Beyond T2 with three-electron density matrices: H₂NSi⁻ with N–H at 1.5 Å, (8e, 7o)

The model geometry is planar C2v, with these bond lengths in Å: Si–N 1.77; each N–H 1.02. Angle: H1–N–H2 109°. From there N–H1 and N–H2 are set to 1.5 Å, the pieces moving rigidly. H is the Coulomb Hamiltonian of 8 electrons in the 7 natural orbitals of a ¹A₁ CASSCF/cc-pVDZ solution, with 8 inner orbitals (5 a₁, 2 b₁, 1 b₂) kept full. This finite model is defined by its integrals in double precision, and its lower bounds say nothing about the continuum.

Orbitals (C2v labels; main atomic weights):
1 (b₂): Si 3p
2 (a₁): on Si; Si 3s 78%, Si 3p 13%
3 (a₁): σ(Si–N, N–H); N 2p 45%, H 1s 40%
4 (b₂): σ(N–H); H 1s 57%, N 2p 40%
5 (a₁): σ*(N–H); H 1s 58%, N 2p 28%
6 (b₂): σ*(N–H); N 2p 50%, H 1s 42%
7 (b₁): Si 3pπ

The determinant Φ with occupations |2222000⟩ lies at −344.2765 hartree. E is H's lowest singlet eigenvalue, in millihartree (mEh) from there, and −E will be called the correlation energy. How much of the gap that the two-electron conditions leave do the four three-electron conditions close, and which of them matter?

Energy bounds are rounded outwards (lower ones down, upper ones up). The gaps and percentages that follow come from the printed numbers, except the last sentence's shares, which are rounded to add up to 100%.

⟨H⟩ is linear in the one- and two-electron density matrices (the moments), so its minimum under conditions that every state obeys is a lower bound, here certified in interval arithmetic. The minimizing moments are called the optimum. With annihilators a, occupations n = a†a and their total N, ⟨B†B⟩ ≥ 0 for any linear combination B of monomials aa (D), a†a† (Q) or a†a (G). For aaa (T1) or a†aa (T2), the three-electron terms cancel in ⟨B†B + BB†⟩ ≥ 0. The moments are spin-invariant, and obey the sum rules ⟨X(N − 8)⟩ = ⟨XS_z⟩ = 0 for X = 1 or a†a.

Full CI (149 ¹A₁ functions) gives a state Ψ with the leading weights |2222000⟩ 0.886, |2211110⟩ 0.037, |2220200⟩ 0.016, |2022002⟩ 0.016, |2202200⟩ 0.016, |2220020⟩ 0.013. Ψ proves E ≤ −98.5467 and is numerically exact, so a lower bound's gap to that is its own slack. With two-electron moments alone:
conditions | E ≥ | gap | gap over −E | seconds
DQG | −107.16 | 8.6133 | 8.7% | 0.1
DQG+T1 | −100.91 | 2.3633 | 2.4% | 0.2
DQG+T1+T2 | −98.857 | 0.3103 | 0.31% | 1.1

T1 and T2 each ask only that a sum of two squares be positive. With three-electron moments as further unknowns, each square can be held positive alone: ⟨B†B⟩ ≥ 0 for B of type aaa (D3) and a†a†a† (Q3), which add up to T1, and a†aa (E3) and a†a†a (F3), which add up to T2. The sum rules, now also with X = a†a†aa, tie the 56 electron triples to the 28 pairs. The unknowns grow from 239 to 2,239, and the new conditions are matrices of these sizes, by spatial symmetry.
operators | a₁ | a₂ | b₁ | b₂
D3, Q3, spin 1/2 | 38 | 18 | 18 | 38
D3, Q3, spin 3/2 | 10 | 9 | 6 | 10
E3, F3, spin 1/2 | 117 | 54 | 55 | 117
E3, F3, spin 3/2 | 48 | 27 | 24 | 48

Each line below adds some of them to DQG+T1+T2. An eigenvalue is the least value of a condition's mean square over B with coefficients of norm 1, and the last column has those below −10⁻⁵ of the conditions left out, at the optimum found. That optimum is uncertified. Its three-electron moments do not enter ⟨H⟩ and need not be unique, so one violated inequality can sometimes be mended at no cost, even where the whole condition cannot.
added | E ≥ | gap over −E | share of the DQG+T1+T2 gap closed | seconds | eigenvalues
D3 and Q3 | −98.853 | 0.31% | 1.3% | 12 | E3 −0.0027, F3 −0.0028
E3 | −98.6843 | 0.14% | 56% | 15 | D3 −0.00001, Q3 −0.00097, F3 −0.0012
F3 | −98.5832 | 0.037% | 88% | 14 | D3 −0.0011, Q3 −0.00001, E3 −0.0017
E3 and F3 | −98.5558 | 0.0092% | 97% | 17 | –
all four | −98.5542 | 0.0076% | 98% | 18 | –

With D3 and Q3, the optimum violates F3, for example on orbitals 2 [on Si] and 5, 6 [σ*(N–H)]. Take B₁ = a†₂↑a†₆↑a₅↓ and B₂ = a†₂↑a†₅↑a₆↓.
rounded mean of | Ψ | optimum
B₁†B₁ = (1−n₂↑)n₅↓(1−n₆↑) = n₅↓ − n₂↑n₅↓ − n₅↓n₆↑ + n₂↑n₅↓n₆↑ | 0.0012 | 0.0009
B₂†B₂ = (1−n₂↑)(1−n₅↑)n₆↓ | 0.0004 | 0.0000
B₁†B₂ = −(1−n₂↑)a†₅↑a†₅↓a₆↓a₆↑ | −0.0005 | −0.0009
In the last column B₂ has a mean square of about zero, which by Cauchy–Schwarz leaves no room for such a cross term. For B = B₁ + B₂, ⟨B†B⟩ = 0.0009 + 0.0000 − 2×0.0009 = −0.0009, against 0.0006 in Ψ. T2 lets this pass, because the optimum's ⟨BB†⟩ is about 0.016, which makes up for it. Imposing this 2×2 block alone gains next to nothing.

With E3, the optimum violates F3, for example on orbitals 1 [Si 3p] and 2 [on Si]. For B = a†₁↑a†₂↓a₁↓, B†B = (1−n₁↑)n₁↓(1−n₂↓) = n₁↓ − n₁↑n₁↓ − n₁↓n₂↓ + n₁↑n₁↓n₂↓ has the mean 0.00013 in Ψ, but −0.00008 in that optimum. T2 lets this pass, because the optimum's ⟨BB†⟩ is about 0.0018, which makes up for it. Imposing this inequality alone gives E ≥ −98.6841, closing 0.1% of the gap of that rung.

With F3, the optimum violates E3, for example on orbitals 5 [σ*(N–H)] and 7 [Si 3pπ]. For B = a†₇↓a₇↑a₅↑, B†B = n₅↑n₇↑(1−n₇↓) = n₅↑n₇↑ − n₅↑n₇↑n₇↓ has the rounded mean 0.000000 in Ψ, but −0.000004 in that optimum. T2 lets this pass, because the optimum's ⟨BB†⟩ is about 0.000034, which makes up for it. Imposing this inequality alone gains next to nothing.

The optima can be compared with Ψ. In this selection, n with no arrow counts both spins, and S is an orbital's spin.
rounded mean of | Ψ | all four | DQG+T1+T2 | DQG
n₁ | 1.994 | 1.994 | 1.992 | 1.954
n₂ | 1.959 | 1.959 | 1.959 | 1.958
n₃ | 1.917 | 1.917 | 1.916 | 1.907
n₄ | 1.894 | 1.894 | 1.893 | 1.887
n₅ | 0.114 | 0.114 | 0.115 | 0.136
n₆ | 0.078 | 0.078 | 0.079 | 0.093
n₇ | 0.044 | 0.044 | 0.045 | 0.066
a†₇↑a†₇↓a₂↓a₂↑ | −0.131 | −0.131 | −0.130 | −0.133
a†₅↑a†₅↓a₃↓a₃↑ | −0.126 | −0.126 | −0.127 | −0.140
a†₅↑a†₅↓a₄↓a₄↑ | −0.125 | −0.125 | −0.125 | −0.117
S₅·S₆ | −0.027 | −0.027 | −0.027 | −0.026
S₃·S₄ | −0.027 | −0.027 | −0.027 | −0.027

So −98.5542 ≤ E ≤ −98.5467. The three-electron conditions divide the gap by about 0.3103/0.0075 = 41, for 16 times the run time. What is left is the sum of the certificate's squares in Ψ. In the one found, before rounding, F3 holds 55%, E3 holds 33%, D3 holds 6% and Q3 holds 6%.